(s + d)⊗h pseudo-Jahn–Teller model with anharmonicity: sixth level of a sector

A level |s⟩ (σz = −1) and five degenerate levels |i⟩ (σz = +1) are mixed by five degenerate vibrations aᵢ. Their number of quanta, N = Σaᵢ†aᵢ, has no cut-off, and in units of one quantum
H = N + 0.1σz + 0.25N(N − 1) + 0.4Σᵢ(|s⟩⟨i| + |i⟩⟨s|)(aᵢ + aᵢ†).
Enclose the sixth-lowest eigenvalue E among the states that H connects to |s⟩ with no quanta.

Bounds are rounded outwards (lower ones down, upper ones up). Gaps and percentage errors come from the printed numbers.

Rotations and reflections leave one state for each N: (Σaᵢ†²)ʲ on the starting state for N = 2j, and Σaᵢ†|i⟩⟨s| on that for N = 2j+1. Raising an |s⟩ state gives Σaᵢaᵢ† = N + 5 as the squared norm, and lowering it gives N. In this chain d(n) = ⟨n|H|n⟩ and β(n) = ⟨n−1|H|n⟩², counting sites from 0.
d(2j) = 2j − 0.1 + 0.25(2j)(2j−1) = j² + 1.5j − 0.1, β(2j) = 0.16(2j).
d(2j+1) = (2j+1) + 0.1 + 0.25(2j+1)(2j) = j² + 2.5j + 1.1, β(2j+1) = 0.16(2j+5).
Thus d = −0.1, 1.1, 2.4, 4.6, 6.9, 10.1, 13.4, 17.6, … and β = 0, 0.8, 0.32, 1.12, 0.64, 1.44, 0.96, 1.76, ….

For any weight q > 0, a link can lower the energy by at most qψ(n)² + (β/q)ψ(n−1)², by a completed square. So H ≥ diag R, with R(n) = d(n) − q(n) − β(n+1)/q(n+1) and q(0) = 0. For the tail, q(2j) = 0.4(2j) and q(2j+1) = 0.4(2j+5) give
R(2j) = j² + 1.5j − 0.1 − 0.4(2j) − 0.4 = j² + 0.7j − 0.5,
R(2j+1) = j² + 2.5j + 1.1 − 0.4(2j+5) − 0.4 = j² + 1.7j − 1.3.
Beyond site 8, R(n) ≥ R(9) = 21.5 ≥ x = 10.221, so there the pivots of H − x, eliminated inwards by p(n) = d(n) − x − β(n+1)/p(n+1), are at least q(n). From q(9) = 5.2, rounding down:
p(8): 11.679 − 2.08/5.2 → 11.279
p(7): 7.379 − 1.28/11.279 → 7.265
p(6): 3.179 − 1.76/7.265 → 2.936
p(5): −0.121 − 0.96/2.936 → −0.448
p(4): −3.321 + 1.44/0.448 → −0.107
p(3): −5.621 + 0.64/0.107 → 0.36
p(2): −7.821 − 1.12/0.36 → −10.933
p(1): −9.121 + 0.32/10.933 → −9.092
p(0): −10.321 + 0.8/9.092 → −10.234
With five negative pivots, Sylvester's law of inertia allows at most five levels below x, so E ≥ 10.221.

Cutting the chain after site 8 can only raise each level (Ritz). At x = 10.223, rounding up:
p(8): 11.677 → 11.677
p(7): 7.377 − 1.28/11.677 → 7.268
p(6): 3.177 − 1.76/7.268 → 2.935
p(5): −0.123 − 0.96/2.935 → −0.45
p(4): −3.323 + 1.44/0.45 → −0.123
p(3): −5.623 + 0.64/0.123 → −0.419
p(2): −7.823 + 1.12/0.419 → −5.149
p(1): −9.123 + 0.32/5.149 → −9.06
p(0): −10.323 + 0.8/9.06 → −10.234
Six are negative, so E < 10.223.

Likewise, with more digits and enough sites to converge, for levels 1 to 7:
level | uncoupled | lower | upper
1 | −0.1 | −0.6036 | −0.6035
2 | 1.1 | 1.2722 | 1.2723
3 | 2.4 | 2.2711 | 2.2712
4 | 4.6 | 4.7532 | 4.7533
5 | 6.9 | 6.7793 | 6.7794
6 | 10.1 | 10.2222 | 10.2223
7 | 13.4 | 13.2989 | 13.2990
Levels 2 and 3 stay at least 0.998 apart.

Levels 5 to 7 have the mean spacing D ≈ 3.26. Each row is a separate certificate, whose pivots keep more digits than the worked ones.
last site kept | lower (pivots) | upper (chain cut there) | gap/D | time
5 | 10.15 | 10.52 | 0.11 | 3 ms
6 | 10.207 | 10.243 | 0.011 | 3 ms
7 | 10.2213 | 10.2226 | 4.0e-4 | 3 ms
8 | 10.222212 | 10.222225 | 4.0e-6 | 3 ms
9 | 10.222220758 | 10.222220844 | 2.6e-8 | 3 ms

The uncertified eigenvector's largest weights are 79.5% on site 5, 11.1% on site 4 and 8.9% on site 6, with ⟨N⟩ ≈ 4.98 and ⟨σz⟩ ≈ 0.600. Second-order perturbation theory about site 5 gives 10.1 + 1.44/3.2 − 0.96/3.3 ≈ 10.259, which is too high by 1.1% of D.